Sums of squares for a spin-½ chain with XXX, YZY and ZZ terms

Each site n ∈ ℤ has a spin ½, with Pauli matrices Xₙ, Yₙ, Zₙ, and

H = Σₙ [XₙXₙ₊₁Xₙ₊₂ − 0.5 YₙZₙ₊₁Yₙ₊₂ − 1.5 ZₙZₙ₊₁].

Bound the ground-state energy per site, e, by writing H as a constant plus squares.

Bounds are rounded outwards (lower ones down, upper ones up). Gaps come from the printed numbers.

Term by term, e ≥ −3. Anticommuting terms do better: (X₁X₂X₃ − 0.5Y₁Z₂Y₃ − 1.5Z₃Z₄)² = 3.5, so e ≥ −√3.5 ≥ −1.871.

A square A†A has a nonnegative mean, and a Pauli string's lies in [−1, 1]. Write ≃ for equality once summed over translates.
A = 4 − 3Z₁Z₂ + 2X₂X₃X₄ − Y₂Z₃Y₄ has A†A = 30 − 24Z₁Z₂ + 16X₂X₃X₄ − 8Y₂Z₃Y₄ ≃ 30 − 24Z₁Z₂ + 16X₁X₂X₃ − 8Y₁Z₂Y₃.
The summand of H is then ≃ 0.0625 A†A − 1.875, so e ≥ −1.875. That does no better than the anticommuting sets.

Matrix-product states of bond dimension χ give e ≤ −1.598 (χ = 2), −1.687 (χ = 4), −1.692 (χ = 8) and −1.693 (χ = 16 to 32). The best product state found has −1.500, which puts the correlation energy at about 0.193. Gaps to −1.693 below are fractions of that.

A semidefinite program finds the best squares built from all strings, of limited length, in a window of sites, with leftover terms of H bounded by their size:

most factors | most sites spanned | window | strings | e ≥ | gap | time
1 | 1 | 4 | 13 | −3 | 677% | 0.01 s
1 | 1 | 12 | 37 | −3 | 677% | 0.02 s
2 | 2 | 4 | 40 | −1.973 | 145% | 0.02 s
2 | 2 | 10 | 112 | −1.850 | 81% | 0.3 s
2 | 3 | 6 | 100 | −1.831 | 72% | 0.2 s
3 | 3 | 4 | 112 | −1.831 | 72% | 0.1 s
3 | 3 | 6 | 208 | −1.823 | 67% | 2 s
2 | 3 | 10 | 184 | −1.805 | 58% | 2 s

So −1.805 ≤ e ≤ −1.693. The lower bound comes from the row (2, 3, 10), by a separate certificate that is not printed. The row (2, 3, 6) falls from −1.831 to −1.839 when the squares may not use Yₙ anywhere, −1.839 without Xₙ, −1.837 without ZₙXₙ₊₁, −1.837 without XₙZₙ₊₁, −1.835 without ZₙYₙ₊₁, −1.835 without YₙZₙ₊₁, −1.834 without ZₙXₙ₊₂ and −1.834 without XₙZₙ₊₂. Other strings, which it uses no more than these, were not tested.

uncertified mean | best row's optimum | trial state
XₙXₙ₊₁Xₙ₊₂ | −0.512 | −0.356
YₙZₙ₊₁Yₙ₊₂ | 0.128 | 0.087
ZₙZₙ₊₁ | 0.819 | 0.863